Proving the ground-state spin of a dimer of σ-bonded four-orbital ions with 11 electrons as the crystal field varies

The cluster has eight orbitals and 11 electrons, with model parameters in eV:
- ions A and B: orbitals σ, a, b and c at ε = 0; U = 4, J = 0.8
Each atom has Σ εᵢnᵢ + U Σ nᵢ↑nᵢ↓, plus Kanamori's (U − 5J/2)nᵢnⱼ − 2J Sᵢ·Sⱼ + J(c†ᵢ↑c†ᵢ↓cⱼ↓cⱼ↑ + h.c.) for each pair of its orbitals. The hopping −t Σσ (c†ᵢσ cⱼσ + h.c.) has t = 0.6 for A(σ)–B(σ).

Let H(λ) be this Hamiltonian with λ eV added to the levels of A(a) and B(a). E(S) is the finite model's lowest energy with 11 electrons and total spin S. Which spin is lowest at each point of 1.5 ≤ λ ≤ 4?

Lower bounds are rounded down (after a tiny safety margin that can shift even round values), intervals where the spin is proved are rounded inwards, and those that contain a crossing outwards. Percentages come from the printed intervals.

Values on a grid prove nothing in between, but each E is a minimum of functions linear in λ, and so is concave. It therefore lies above the chord through any two lower bounds, between their points, and below the straight line ⟨H(λ)⟩ of any one trial state, whose slope is that state's occupation of the raised orbitals. The lower bounds below come from verified Cholesky factorizations (the numbers of multiplets are 1008 for S = 1/2, 504 for S = 3/2 and 56 for S = 5/2; 1.6 s in all), and the lines from the lowest state at each point, rounded upwards.

λ | E(1/2) ≥ | line above E(1/2) | E(3/2) ≥ | line above E(3/2) | E(5/2) ≥ | line above E(5/2)
1.5 | 57.0900 | 54.0901 + 2.0001λ | 56.9386 | 53.9387 + 2.0001λ | 56.7999 | 53.8001 + 2.0001λ
2.2 | 58.4900 | 54.0901 + 2.0001λ | 58.3386 | 53.9387 + 2.0001λ | 58.1999 | 53.8001 + 2.0001λ
2.4 | 58.8900 | 54.0901 + 2.0001λ | 58.6091 | 56.0199 + 1.0789λ | 58.5999 | 53.8001 + 2.0001λ
2.5 | 58.9148 | 58.5576 + 0.143λ | 58.7167 | 56.0304 + 1.0746λ | 58.7999 | 53.8001 + 2.0001λ
2.71 | 58.9431 | 58.5986 + 0.1272λ | 58.9415 | 56.051 + 1.0667λ | 59.2199 | 53.8001 + 2.0001λ
4 | 59.0644 | 58.7869 + 0.0695λ | 60.2957 | 56.1475 + 1.0371λ | 61.7999 | 53.8001 + 2.0001λ

The lines above E(3/2) from λ = 2.5 and 2.71 meet at λ ≈ 2.6076, at a height of 58.8325. The nearest rival chord, under E(1/2), is at 58.9293 there and clears both ends too, so S = 3/2 on that whole interval. Between λ = 2.4 and 2.5, the chord under E(3/2) minus the line 53.8001 + 2.0001λ above E(5/2) goes from 0.00876 to −0.08365, which gives S = 5/2 from 2.4 up to 2.4094. Between λ = 2.5 and 2.4, the chord under E(5/2) minus the line 56.0304 + 1.0746λ above E(3/2) goes from 0.0830 to −0.00954, which gives S = 3/2 from 2.5 down to 2.411. Between λ = 4 and 2.71, the chord under E(3/2) minus the line 58.7869 + 0.0695λ above E(1/2) goes from 1.2308 to −0.033745, which gives S = 1/2 from 4 down to 2.745. The points were chosen one at a time, each near the middle of a long stretch that was still open. Using every interval's chords and the lines from its two ends, they decide this much:

point added | proved | share of the range left open
1.5 and 4 | S = 5/2 on (1.5, 1.71); S = 1/2 on (3.04, 4) | 53%
2.5 | S = 5/2 on (1.5, 2.12); S = 3/2 on (2.42, 2.7); S = 1/2 on (2.72, 4) | 13%
2.2 | S = 5/2 on (1.5, 2.386); S = 3/2 on (2.411, 2.703); S = 1/2 on (2.719, 4) | 1.6%
2.4 | S = 5/2 on (1.5, 2.409); S = 3/2 on (2.411, 2.703); S = 1/2 on (2.719, 4) | 0.72%
2.71 | S = 5/2 on (1.5, 2.4094); S = 3/2 on (2.4102, 2.7113); S = 1/2 on (2.712, 4) | 0.060%

The sextet and the quartet cross somewhere in 2.4094 ≤ λ ≤ 2.4102. At λ = 2.4 their lines' slopes are 2.0001 and 1.0789, so raising λ favours the quartet. The quartet and the doublet cross somewhere in 2.7113 ≤ λ ≤ 2.7120. At λ = 2.71 their lines' slopes are 1.0667 and 0.1272, so raising λ favours the doublet.